Anticommutation bounds for Ising bonds with mixed axes in a field on a centred wheel with 6 spokes

With Pauli matrices X, Y, Z on 7 sites, H is the sum of
−3XᵢXⱼ on i–j = 1–7, 3–7, 5–7
−ZᵢZⱼ on i–j = 1–2, 1–6, 2–3, 3–4, 4–5, 5–6
−3YᵢYⱼ on i–j = 2–7, 4–7, 6–7
−Zᵢ on every site
Bound its lowest eigenvalue E₀.

Bounds, including those on the stars' eigenvalues, are rounded outwards (lower ones down, upper ones up). Percentages come from the printed bounds.

The 19 terms alone give E₀ ≥ −6×3 − 13×1 = −31. If strings P anticommute in pairs, (Σ cP)² = Σ c². Split H into such groups, and add up their minima:
  −3X₁X₇ − Z₁Z₆ − 3Y₆Y₇ ≥ −√19
  −3X₃X₇ − 3Y₂Y₇ − Z₇ ≥ −√19
  −3X₅X₇ − Z₄Z₅ − 3Y₄Y₇ ≥ −√19
  the 10 terms left, one by one, ≥ −10
So E₀ ≥ −3×√19 − 10×1 ≥ −23.077.

Halving some terms between two groups does better:
  −1.5X₁X₇ − Z₁Z₂ − 1.5Y₂Y₇ ≥ −√5.5
  −1.5X₁X₇ − Z₁Z₆ − 1.5Y₆Y₇ ≥ −√5.5
  −1.5X₃X₇ − Z₂Z₃ − 1.5Y₂Y₇ ≥ −√5.5
  −1.5X₃X₇ − Z₃Z₄ − 1.5Y₄Y₇ ≥ −√5.5
  −1.5X₅X₇ − Z₅Z₆ − 1.5Y₆Y₇ ≥ −√5.5
  −1.5X₅X₇ − 1.5Y₄Y₇ − Z₇ ≥ −√5.5
  the 7 terms left, one by one, ≥ −7
So E₀ ≥ −6×√5.5 − 7×1 ≥ −21.072.

Or split H into stars, each with the field on a site and half of each of its bonds. Their lowest eigenvalues are at least −2.501 for {1…6} and −6.443 for {7}, so E₀ ≥ −21.449.

From above, take a stabilizer state with Z₁ = Z₂ = Z₃ = Z₄ = Z₅ = Z₆ = Z₇ = +1. Then Z₁Z₂ = Z₁·Z₂ = +1, Z₁Z₆ = Z₁·Z₆ = +1, Z₂Z₃ = Z₂·Z₃ = +1, Z₃Z₄ = Z₃·Z₄ = +1, Z₄Z₅ = Z₄·Z₅ = +1 and Z₅Z₆ = Z₅·Z₆ = +1. The other 6 terms average 0, as each anticommutes with one of these (X₁X₇ with Z₁, X₃X₇ with Z₃, X₅X₇ with Z₅, Y₂Y₇ with Z₂, Y₄Y₇ with Z₄, Y₆Y₇ with Z₆). So E₀ ≤ −13×1 = −13.

Diagonalization certifies −18.10666 ≤ E₀ ≤ −18.10665. Relative to that upper bound, the groups are 16% off, the stars 18% and the stabilizer state 28%. A moment bound minimizes ⟨H⟩ requiring only ⟨O†O⟩ ≥ 0, for O in the span of 1 and:
  the 21 single Paulis (21 moments after symmetry): E₀ ≥ −24.979, 38% off
  the 19 terms, knowing only which anticommute (Lovász): E₀ ≥ −19.334, 6.8% off
  the terms, with their true products (30 moments): E₀ ≥ −19.187, 6.0% off
  + all strings on a site or bond (177 moments, 0.1 s): E₀ ≥ −18.129, 0.12% off
  + products of touching terms (223 moments, 0.2 s): E₀ ≥ −18.10757, 0.0051% off
  + products of any two terms (353 moments, 0.8 s): E₀ ≥ −18.10667, <0.001% off

Uncertified means of each type of term:
term | Lovász | last relaxation | a ground state
XX | 0.574 | 0.465 | 0.465
ZZ | 0.583 | 0.712 | 0.712
YY | 0.574 | 0.465 | 0.465
Z | 0.785 | 0.782 | 0.782